Glauber dynamics of the Widom–Rowlinson mixture on the honeycomb lattice with a site on every edge

Every site of the honeycomb lattice with a site on every edge (each corner site has 3 neighbours; each edge site has 2 neighbours) has a particle A or B, or none (0). A configuration's weight has a factor 0 per bond that joins A to B, 2/3 per particle on corner sites and 1/4 per particle on edge sites. At rate 1 each site is redrawn given the rest. Bound the generator's least nonzero decay rate Δ, for all large periodic systems whose sides are multiples of 6 cells.

All bounds and ranges are rounded outwards (lower limits down, upper ones up). The percentage width comes from the printed bounds.

Dobrushin's bound. A one-site difference between two coupled copies heals at rate 1. It spreads to a neighbour no faster than its influence, the total variation by which it changes that neighbour's law. So Δ ≥ 1 − Σ influence. Throughout, outside neighbours are treated as independent, even if shared or adjacent, which only adds cases. A site's law, as one neighbour (the partner) changes, with one row for each value of its odds, up to symmetry:
other neighbours | odds A:0:B without the partner | odds if the partner is A, 0, B | influence
corner site:
AB | 0:1:0 | 0:1:0, 0:1:0, 0:1:0 | 0
00 | 2:3:2 | 2:3:0, 2:3:2, 0:3:2 | 2/5
AA | 2:3:0 | 2:3:0, 2:3:0, 0:1:0 | 2/5
edge site:
0 | 1:4:1 | 1:4:0, 1:4:1, 0:4:1 | 1/5
A | 1:4:0 | 1:4:0, 1:4:0, 0:1:0 | 1/5
Here weighting corner and edge sites 6:7 multiplies each term by the neighbour's weight over the site's, and 1 − max((7/2)·1/5, (12/7)·2/5) gives Δ ≥ 3/10.

Pairs. Minus the generator is a sum H of projectors hₓ = 1 − (conditional average over site x), which commute unless adjacent, so H² ≥ H + Σ{h,h′} over bonds. Also {h,h′} ≥ −c(th + h′/t) for any t > 0, with c the two sites' maximal correlation given the rest. The largest distinct values:
their odds without each other | joint weights | c²
2:3:0, 1:4:1 | [[2,8,0], [3,12,3], [0,0,0]] | 1/15
2:3:0, 0:4:1 | [[0,8,0], [0,12,3], [0,0,0]] | 24²/(8·15·20·3) = 2/25
2:3:2, 1:4:0 | [[2,8,0], [3,12,0], [0,8,0]] | 2/35
So c ≤ 0.2829. Then weighting corner and edge sites 5:4 multiplies each term by the neighbour's weight over the site's, and 1 − max((12/5)·0.2829, (5/2)·0.2829) gives Δ ≥ 0.292.

Clusters. A semidefinite program shares the products in H² among the bonds and the connected sets of k sites, so that each set's Σb{h,h′} + Σah is ≥ 0 for every boundary. Then Δ ≥ 1 − Σa, summed over the sets that contain a site.
k | shapes | boundary cases | Δ ≥ (each a constant) | Δ ≥ (each a depends on the neighbours) | unknowns in the latter | seconds
2 | 1 | 12 | 0.307 | 0.308 | 14 | 0.03
3 | 2 | 40 | 0.405 | 0.420 | 48 | 0.2
4 | 2 | 58 | 0.435 | 0.444 | 72 | 0.6
Without the positive products of non-neighbours, k = 4 gives 0.374.

Upper bound. Δ ≤ ⟨H²⟩/⟨H⟩ for any test function. Take Σεₓuₓ, with u = 1, 0, −1 on A, 0, B and ε of one sign. With dₓ = hₓuₓ, the ratio is 1 + 2Σ_bonds Re(ε*ε′)⟨dd′⟩/Σ_sites |ε|²⟨d²⟩. Each average lies between its extremes over all boundary conditions of a surrounding patch:
patch | ⟨d²⟩ corner | ⟨d²⟩ edge | ⟨dd′⟩ | Δ ≤
5 sites (0.01 s) | 0.35 to 0.422 | 0.183 to 0.258 | −0.0811 to −0.0511 | 0.622
10 sites (0.04 s) | 0.37 to 0.392 | 0.193 to 0.201 | −0.0588 to −0.0532 | 0.540
12 sites (0.2 s) | 0.382 to 0.391 | 0.194 to 0.2 | −0.0587 to −0.0548 | 0.525
Per cell, the last is 1 + (−12·0.0548)/(2·0.391 + 3·0.2). So 0.444 ≤ Δ ≤ 0.525, a width of 15% of the upper bound.